Moment bounds for a ligand-bridged chain of ions of spin 1, 1/2 and 1

The cluster has seven orbitals and nine electrons, with model parameters in eV:
- ions A and C: orbitals d₁ and d₂ at ε = −2.8; U = 4, J = 0.6
- ligands L and M: orbital p at ε = −4; U = 4
- ion B: orbital d₁ at ε = 0; U = 4
Each atom has Σ εᵢnᵢ + U Σ nᵢ↑nᵢ↓, plus Kanamori's (U − 5J/2)nᵢnⱼ − 2J Sᵢ·Sⱼ + J(c†ᵢ↑c†ᵢ↓cⱼ↓cⱼ↑ + h.c.) for each pair of its orbitals. The hopping −t Σσ (c†ᵢσ cⱼσ + h.c.) has t = 1 for A(d₁)–L(p), B(d₁)–L(p), B(d₁)–M(p) and C(d₁)–M(p).

E(S) is this finite model's lowest energy with total spin S, measured from −14.8 eV, the rounded minimum without hopping. Do high-degree operators on single atoms or bilinears between atoms give the better lower bound?

Bounds are rounded outwards (lower ones down, upper ones up). Gaps and percentages come from the printed numbers, and those marked ≤ are rounded up.

Writing n(s) for n electrons with spin s, the interacting atoms have these lowest energies at and near their fillings:
- A and C: 1(1/2) at −2.8; 2(0) at −2.2; 2(1) at −3.4; 3(1/2) at 0.6
- L and M: 0(0) at 0; 1(1/2) at −4; 2(0) at −4
- B: 0(0) at 0; 1(1/2) at 0; 2(0) at 4

Without hopping, a lowest state has 2(1) on A, 2(0) on L, 1(1/2) on B, 2(0) on M and 2(1) on C, at −3.4 − 4 − 4 − 3.4. With it, numerical eigenvectors give E(1/2) ≤ −0.95829, E(3/2) ≤ −0.97696 and E(5/2) ≤ −0.88181. For certified lower bounds we minimize ⟨H⟩ over symmetric moments that make ⟨X†Y⟩ positive semidefinite for X and Y in one list for the whole cluster, in a state annihilated by Σnᵢ − 9, by the total Sᶻ − S and S⁺, and by operators that lead to an impossible sector. The list always has 1, c, c† and the bilinears within each atom.

One route adds the bilinears between atoms, which gives the D, Q and G conditions. The other makes each interacting atom's density matrix positive, and adds the spin-½ parts of its cubic operators c†cc and quintic ones c†c†ccc, with adjoints, in which just one orbital, a hopping one, appears an odd number of times. For example, with A's orbitals numbered in order, the commutator of c₁↑ with that atom's energy is −2.8c₁↑ + 4n₁↓c₁↑ + 2.2n₂↑c₁↑ + 2.8n₂↓c₁↑ − 0.6S⁻₂c₁↓ + 0.6c†₁↓c₂↓c₂↑. Spin dressing adds Sᶻc↑ + S⁻c↓, with an ion's spin and another atom's hopping electron.

constraints | moments for each S | seconds | E(1/2) ≥ | E(3/2) ≥ | E(5/2) ≥ | gap/|E(3/2)|
atomic density matrices | 98, 98, 98 | 0.4 | −1.596 | −1.468 | −0.88182 | 50%
those + cubic | 190, 190, 190 | 0.6 | −1.060 | −1.0413 | −0.88182 | 6.6%
those + cubic + quintic | 298, 298, 298 | 0.9 | −1.060 | −1.0390 | −0.88182 | 6.4%
DQG | 367, 367, 367 | 1.6 | −0.9809 | −0.97698 | −0.88182 | ≤0.01%
DQG + atomic density matrices | 372, 372, 372 | 2.6 | −0.9809 | −0.97697 | −0.88182 | ≤0.01%
both routes | 528, 528, 528 | 3.9 | −0.9794 | −0.97697 | −0.88182 | ≤0.01%
both + spin dressing | 766, 766, 766 | 7.1 | −0.9653 | −0.97697 | −0.88182 | ≤0.01%

For the quartet, which hopping takes down to −0.977 eV, DQG ends within 0.02 meV, while the atomic route leaves 62.04 meV. The trial states put the doublet 18.67 meV above the quartet, and the table proves at least 11.66 meV. These are some uncertified optimal moments for S = 3/2, each rounded on its own, where a hop is Σσ (c†c + h.c.).

mean of | first row | with cubic | DQG | last row | trial state, symmetrized
electrons in A(d₁) | 1.000 | 1.079 | 1.062 | 1.062 | 1.062
electrons in A(d₂) | 1.162 | 1.000 | 1.000 | 1.000 | 1.000
electrons in L(p) | 1.838 | 1.875 | 1.891 | 1.891 | 1.891
electrons in B(d₁) | 1.000 | 1.093 | 1.092 | 1.092 | 1.092
spin squared on A | 1.794 | 1.890 | 1.915 | 1.915 | 1.915
spin squared on B | 0.750 | 0.668 | 0.667 | 0.667 | 0.667
hop A(d₁)–L(p) | 0.690 | 0.530 | 0.496 | 0.496 | 0.496
hop L(p)–B(d₁) | 0.693 | 0.523 | 0.464 | 0.464 | 0.464
spin product of A and B | −0.294 | −0.333 | −0.638 | −0.638 | −0.638

Scaling every hopping changes the comparison as follows, leaving out S = 5/2 (within 1 meV throughout).

S | factor | E(S) ≤ | with cubic | gap | DQG | gap
1/2 | 0.25 | −0.06228 | −0.06288 | 0.96% | −0.06241 | 0.21%
1/2 | 0.5 | −0.2467 | −0.2554 | 3.5% | −0.2487 | 0.81%
1/2 | 2 | −3.5802 | −4.116 | 15% | −3.697 | 3.3%
1/2 | 4 | −12.4682 | −12.925 | 3.7% | −12.5559 | 0.70%
3/2 | 0.25 | −0.062380 | −0.06280 | 0.67% | −0.062382 | ≤0.01%
3/2 | 0.5 | −0.24820 | −0.2541 | 2.4% | −0.24821 | ≤0.01%
3/2 | 2 | −3.70107 | −3.939 | 6.4% | −3.70114 | ≤0.01%
3/2 | 4 | −11.47200 | −11.665 | 1.7% | −11.47203 | ≤0.01%